A sum of squares for two coupled anharmonic coordinates

(a) A particle in two dimensions has H = −∇² + V with V = x²y²/4 + y⁴/2 − xy²/4 + x²/2 (ħ²/2m = 1). E₀ is its lowest energy. Enclose E₀ between a sum of squares and a Gaussian.
(b) As in (a), with V = x²y² + y⁴/2 − xy²/4 + x²/2.
(c) As in (a), with V = 2x²y² + y⁴/2 − xy²/4 + x²/2.

Bounds are rounded outwards (lower ones down, upper ones up). Gaps and percentages come from the rounded numbers as printed.

(a) For any real vector field W, H = ΣAᵢ†Aᵢ + U with Aᵢ = ∂ᵢ + Wᵢ and U = V + div W − |W|². So E₀ ≥ min U.

W = (7x/10, 7y/10) has div W = 7/5 and |W|² = 49x²/100 + 49y²/100, so
  U = x²y²/4 + y⁴/2 − xy²/4 + x²/100 − 49y²/100 + 7/5
    = (1/2)(y² − x/20 − 11/20)² + (1/4)(xy − 2y/5)² + (7/800)(x − 11/7)² + y²/50 + 859/700
and E₀ ≥ 859/700 > 1.227.

W = (7x/10 − y²/8, 4y/5) has div W = 3/2 and |W|² = y⁴/64 − 7xy²/40 + 49x²/100 + 16y²/25, so
  U = x²y²/4 + 31y⁴/64 − 3xy²/40 + x²/100 − 16y²/25 + 3/2
    = (31/64)(y² + 4x/155 − 104/155)² + (1/4)(xy − y/5)² + (3/310)(x + 13/15)² + 478/375
and E₀ ≥ 478/375 > 1.274.

Upper bound. Let ψ² be Gaussian with variances (α, β) and mean (x₀, 0), so that its kinetic energy is 1/(4α) + 1/(4β). Here ⟨V⟩ = x₀²β/4 + αβ/4 + 3β²/2 − x₀β/4 + x₀²/2 + α/2. With α = 3/5, β = 2/5 and x₀ = 0, E₀ ≤ (5/12 + 5/8) + (3/50 + 6/25 + 3/10) = 197/120 < 1.642.

So 1.274 ≤ E₀ ≤ 1.642, a gap of 23% of the zero-point energy. Numerically (uncertified) E₀ ≈ 1.6156. On the same scale the lower bounds 1.227 and 1.274 miss it by 24% and 21%, and the upper by 1.6%.

(b) W = (7x/10, 7y/10) has div W = 7/5 and |W|² = 49x²/100 + 49y²/100, so
  U = x²y² + y⁴/2 − xy²/4 + x²/100 − 49y²/100 + 7/5
    = (1/2)(y² − x/20 − 1/2)² + (xy − y/10)² + (7/800)(x − 10/7)² + 44/35
and E₀ ≥ 44/35 > 1.257.

Upper bound. Here ⟨V⟩ = x₀²β + αβ + 3β²/2 − x₀β/4 + x₀²/2 + α/2. With α = 3/5, β = 2/5 and x₀ = 0, E₀ ≤ (5/12 + 5/8) + (6/25 + 6/25 + 3/10) = 1093/600 < 1.822.

So 1.257 ≤ E₀ ≤ 1.822, a gap of 32% of the zero-point energy. Numerically (uncertified) E₀ ≈ 1.7857. On the same scale the lower bound misses it by 30%, and the upper by 2.0%.

(c) W = (7x/10, 7y/10) has div W = 7/5 and |W|² = 49x²/100 + 49y²/100, so
  U = 2x²y² + y⁴/2 − xy²/4 + x²/100 − 49y²/100 + 7/5
    = (1/2)(y² − 1/2)² + 2(xy − y/16)² + x²/100 + 7y²/3200 + 51/40
and E₀ ≥ 51/40 > 1.27.

Upper bound. Here ⟨V⟩ = 2x₀²β + 2αβ + 3β²/2 − x₀β/4 + x₀²/2 + α/2. With α = 2/5, β = 2/5 and x₀ = 0, E₀ ≤ (5/8 + 5/8) + (8/25 + 6/25 + 1/5) = 201/100 = 2.01.

So 1.27 ≤ E₀ ≤ 2.01, a gap of 38% of the zero-point energy. Numerically (uncertified) E₀ ≈ 1.954. On the same scale the lower bound misses it by 35%, and the upper by 2.9%.